Error bounds on the spatial extent of H₃GeCl

H₃GeCl has Ge–Cl in that order along the threefold axis z, and one H in the yz plane. It has Ge–H = 1.54 Å, Ge–Cl = 2.18 Å and ∠HGeCl = 108°. Ĥ is the Coulomb Hamiltonian of 14 electrons (38 more are frozen) in 9 orbitals: 10a₁² 11a₁² 6e⁴ 12a₁² 7e⁴ of Hartree–Fock (RHF) in cc-pVDZ, and the lowest 2 of the 4 virtual combinations closest to the STO-3G space. Its rounded integrals define a finite-basis problem, not the continuum one. Energies are in mEh, with totals counted from E(RHF) = −2536.618 Eh. The Fock levels are 10a₁ −1076 (90% on Cl), 11a₁ −742 (55% on Ge), 6e −516 (42% on H), 12a₁ −504 (67% on Cl), 7e −441 (76% on Cl), 13a₁ 233 (64% on Ge) and 14a₁ 360 (51% on H). Percentages are uncertified weights of orbitals on sets of like atoms and, below, of vectors in excitations i → a of the RHF determinant (only the largest are listed).

ψ is the lowest of 302 ¹A′ states (in Cs), and A is the spatial extent, Σr² over the 14 active electrons, about the centre of nuclear charge (in a₀²). Operators are projected on these states. Enclose ⟨A⟩ in ψ from the means E, a and standard deviations σ, Δ of Ĥ, A in trial states φ: the normalized Møller–Plesset wavefunctions through a given order. A sharp floor under the second level may be used. Bounds are rounded outwards. Widths are taken from the printed bounds; other table entries, intermediate steps and diagnostics use unrounded values.

As an exception, ratios quoted in the text come from the printed numbers. Bounds on sin θ and the margin after ± are rounded up, and the worst-case cos θ down.

The one-electron matrix of A has the rounded eigenvalues 3.7, 6.15, 10.28, 11.44 (×2), 12.96 (×2), 15.54, 16.67. Filling the unrounded ones from either end with 7 pairs gives A₋ = 137.8 ≤ A ≤ A₊ = 182.6. Shell by shell, RHF gives 2×9.475 (10a₁) + 2×10.210 (11a₁) + 4×11.857 (6e) + 2×11.805 (12a₁) + 4×12.542 (7e) ≈ 160.58. The determinant's Δ² = 2×3.96² (11a₁ → 13a₁) + 2×1.99² (11a₁ → 14a₁) + 2×1.49² (12a₁ → 13a₁) + 2×1.31² (12a₁ → 14a₁) + 2×1.03² (10a₁ → 13a₁) + … ≈ 7.02², and its σ² = 150² is 23% 12a₁² → 13a₁², 13% 6e² → 14a₁² and 11% 6e 7e → 14a₁². The second ¹A′ level (90% 7e → 13a₁), rounded down, is β = 341. A verified Cholesky factorization of Ĥ − β plus a rank-one term proves that only ψ lies below it (this step needs the whole matrix, and is not timed below).

Write ψ = φ cos θ + χ sin θ, with χ ⊥ φ. Any admixture of levels above β adds to the spread of φ's energy, so (Temple, Eckart) tan θ ≤ σ/(β − E), which for order 1 is 39.37/(341 + 15.6): at worst, sin θ = 0.1098 and cos θ = 0.9939. If B ⪰ 0 has mean b in φ, Cauchy–Schwarz gives ⟨B⟩ ≥ ⟨ψ|B|φ⟩²/b ≥ (b cos θ − Δ sin θ)²/b for a positive bracket (Weinhold). Here a = 160.57 and Δ = 6.806. For B = A − 137.8 the bracket is 22.77×0.9939 − 6.806×0.1098 = 21.88, so ⟨A⟩ ≥ 137.8 + 21.88²/22.77 ≈ 158.8. For B = 182.6 − A the bracket is 22.03×0.9939 − 6.806×0.1098 = 21.15, so ⟨A⟩ ≤ 182.6 − 21.15²/22.03 ≈ 162.3. Without Δ, the bound a ± (A₊ − A₋) sin θ = 160.57 ± 4.92 is 2.8 times as wide.

The same steps for each trial state, with the milliseconds taken to find it, give:
φ | dimension | ms | E | σ | a | Δ | sin θ ≤ | lower | upper
RHF | 1 | <0.1 | 0.0 | 150 | 160.58 | 7.02 | 0.403 | 152.0 | 169.0
order 1 | 76 | 0.2 | −15.6 | 39.4 | 160.57 | 6.81 | 0.110 | 158.8 | 162.3
order 2 | 302 | 0.2 | −16.8 | 13.8 | 160.47 | 6.78 | 0.0386 | 159.9 | 161.1
order 3 | 302 | 0.2 | −16.9 | 5.23 | 160.42 | 6.78 | 0.0147 | 160.22 | 160.63
order 4 | 302 | 0.3 | −17.0 | 2.03 | 160.40 | 6.79 | 0.00568 | 160.32 | 160.49
order 6 | 302 | 0.4 | −17.0 | 0.317 | 160.392 | 6.79 | 0.000885 | 160.379 | 160.404
order 8 | 302 | 0.5 | −17.0 | 0.0517 | 160.3897 | 6.79 | 0.000145 | 160.3877 | 160.3918

The RHF value, 160.57668, is first excluded by order 4, and order 8 proves that correlation in this space lowers ⟨A⟩ by 0.1848 to 0.1890 a₀². The width at order 8 is 2.2% of 0.188, the distance from RHF's 160.577 to the uncertified true 160.389.

Diagonalization (uncertified) gives E₀ = −16.97 and ⟨A⟩ = 160.38944, and locates the slack. For some of the trial states, the table compares the bound on sin θ that an exact E₀ would allow with the true value, and then shows what the error χ is made of and how much it changes ⟨A⟩:
φ | E − E₀ | Eckart's √((E − E₀)/(β − E₀)) | true sin θ | χ | unsigned cosine of χ and (A − a)φ | linear term, sin 2θ ⟨χ, Aφ⟩ | ⟨A⟩ − a
order 1 | 1.4 | 0.063 | 0.038 | 74% doubles | 0.35 | −0.18 | −0.18
order 2 | 0.19 | 0.023 | 0.015 | 62% doubles | 0.41 | −0.082 | −0.082
order 3 | 0.028 | 0.0088 | 0.0058 | 58% doubles | 0.43 | −0.034 | −0.034
order 4 | 0.0042 | 0.0035 | 0.0023 | 55% doubles | 0.44 | −0.014 | −0.014
order 6 | 0.00010 | 0.00053 | 0.00035 | 53% doubles | 0.45 | −0.0021 | −0.0021

At order 2, the bound on sin θ is 2.6 times the truth: it allows for an error only 358 above E₀, while the root-mean-square excitation is 934.

With order 8's sin θ ≤ 0.000145, other observables are bounded too:
observable | range | RHF | a | Δ | lower | upper
quadrupole moment Θ_zz, ½Σq(3z² − r²) over all charges q, about the centre of nuclear charge (in ea₀²) | [−14.3, 28.2] | −0.7833 | −0.6559 | 7.10 | −0.6580 | −0.6538
dipole moment μ_z, Σqz over all charges q, about the centre of nuclear charge (in D) | [−15.7, 42.1] | −2.3662 | −2.1585 | 5.46 | −2.1601 | −2.1569

Varying Ge–Cl, with new orbitals, order 8 gives:
Ge–Cl | β − E | σ | sin θ ≤ | range | a | Δ | lower | upper
1.90 Å | 486 | 0.0302 | 6.23×10⁻⁵ | [123.9, 164.5] | 142.7109 | 5.97 | 142.7101 | 142.7117
2.18 Å | 358 | 0.0517 | 0.000145 | [137.8, 182.6] | 160.3897 | 6.79 | 160.3877 | 160.3918
2.60 Å | 215 | 0.143 | 0.000665 | [162.6, 213.5] | 191.102 | 8.15 | 191.090 | 191.113
2.90 Å | 149 | 0.297 | 0.00200 | [182.2, 238.2] | 216.049 | 9.21 | 216.012 | 216.086
3.50 Å | 77 | 1.03 | 0.0135 | [221.1, 294.8] | 273.30 | 11.6 | 272.97 | 273.62

So ⟨A⟩ rises at each step from 1.90 Å to 3.50 Å.